Lowest level of a hexomino with free and repulsive walls

A · · ·
B C D E
F · · ·

In the union of these 6 unit squares, a particle has the energy ∫|∇ψ|² + ∮αψ², so that ∂ψ/∂n + αψ = 0 on the boundary. Here α = 3 along the right of A, the top of A and the bottom of CDE; and α = 0 (free, or Neumann) on every other wall. Bound the lowest eigenvalue λ, in the continuum. Then bound the probabilities of some well-occupied squares.

Bounds, including those on probabilities, are rounded outwards (lower ones down, upper ones up). Gaps and the probabilities' ranges come from the printed bounds.

A constant ψ gives λ ≤ (3×5)/6 = 5/2. Along a straight run of squares, the energy per unit probability is at least the lowest level of an interval with the same length and end coefficients.

direction | runs | length | α at the ends | level ≥
along x | A | 1 | 0, 3 | 1.421
along x | BCDE | 4 | 0, 0 | 0
along x | F | 1 | 0, 0 | 0
along y | ABF | 3 | 0, 3 | 0.222
along y | C, D, E | 1 | 0, 3 | 1.421

No square's two runs are cheaper than B's, so slicing gives λ ≥ 0.222.

From above, try a piecewise bilinear ψ with these corner values:

 2  0  ·  ·  ·
 7  5  4  1  1
14  8  0  1  0
17 18  ·  ·  ·

Summed over A to F, ∫|∇ψ|² = (174 + 262 + 172 + 46 + 4 + 340)/6 = 499/3 and ∫ψ² = (528 + 2728 + 724 + 100 + 22 + 7468)/36 = 5785/18. The integral of ψ² is 95/3 where α = 3. So λ ≤ 4704/5785 ≤ 0.8132.

Hersch's method gives each shared edge its own number p, and adds p∫ψ² over that edge to the energy on one side and −p∫ψ² on the other, which changes nothing in total. Each square then separates into intervals with these Robin coefficients at their ends (α at walls), and λ is at least the lowest square's level. The table gives each interval's two coefficients and its ground state, with rounded constants and coordinates measured within the square, and adds up the exact levels, each rounded down.

square | x ends: ground state | y ends: ground state | level ≥
A | (0, 3): cos(1.19x) | (−1.1, 3): sinh(0.936(1−y) + 0.32) | 1.421 − 0.876 = 0.545
B | (0, 0.9): cos(0.827x) | (−0.6, 1.1): sinh(0.371(1−y) + 0.35) | 0.684 − 0.138 = 0.546
C | (−0.9, 0.9): exp(−0.9x) | (3, 0): cos(1.19(1−y)) | −0.810 + 1.421 = 0.611
D | (−0.9, 0.7): cosh(0.941(1−x) + 0.96) | (3, 0): cos(1.19(1−y)) | −0.886 + 1.421 = 0.535
E | (−0.7, 0): cosh(0.948(1−x)) | (3, 0): cos(1.19(1−y)) | −0.898 + 1.421 = 0.523
F | (0, 0): 1 | (0, 0.6): cos(0.705y) | 0.497

Hence λ ≥ 0.497, set by F. Subdividing tightens this. Each row below uses the optimal p on its grid for the lower bound, and Rayleigh–Ritz with piecewise biquadratic functions for the upper one. Graded parts grow as 1:3:5:… from both ends.

parts per side | numbers p | functions | lower | upper | gap/upper | time
1 | 5 | 39 | 0.518 | 0.649 | 20% | 9 ms
2 equal | 34 | 125 | 0.565 | 0.627 | 9.9% | 20 ms
4 graded | 164 | 441 | 0.597 | 0.615 | 2.9% | 30 ms
8 graded | 712 | 1649 | 0.6081 | 0.6127 | 0.75% | 90 ms
16 graded | 2960 | 6369 | 0.6111 | 0.6124 | 0.21% | 0.4 s

Add a potential ±v where the ground state has probability P. As a trial state it gives λ(±v) ≤ λ ± vP, so with λ ≤ 0.6124, Hersch's lower bounds on λ(+v) and λ(−v) confine P.

place | v | λ(+v) ≥ | λ(−v) ≥ | proved range of P | best trial state
F | 0.1 | 0.6758 | 0.5429 | 63.4% to 69.5% | 66.5%
B | 0.2 | 0.6556 | 0.5622 | 21.6% to 25.1% | 23.4%
C | 0.5 | 0.6340 | 0.5800 | 4.3% to 6.5% | 5.3%
A | 0.5 | 0.6268 | 0.5895 | 2.8% to 4.6% | 3.7%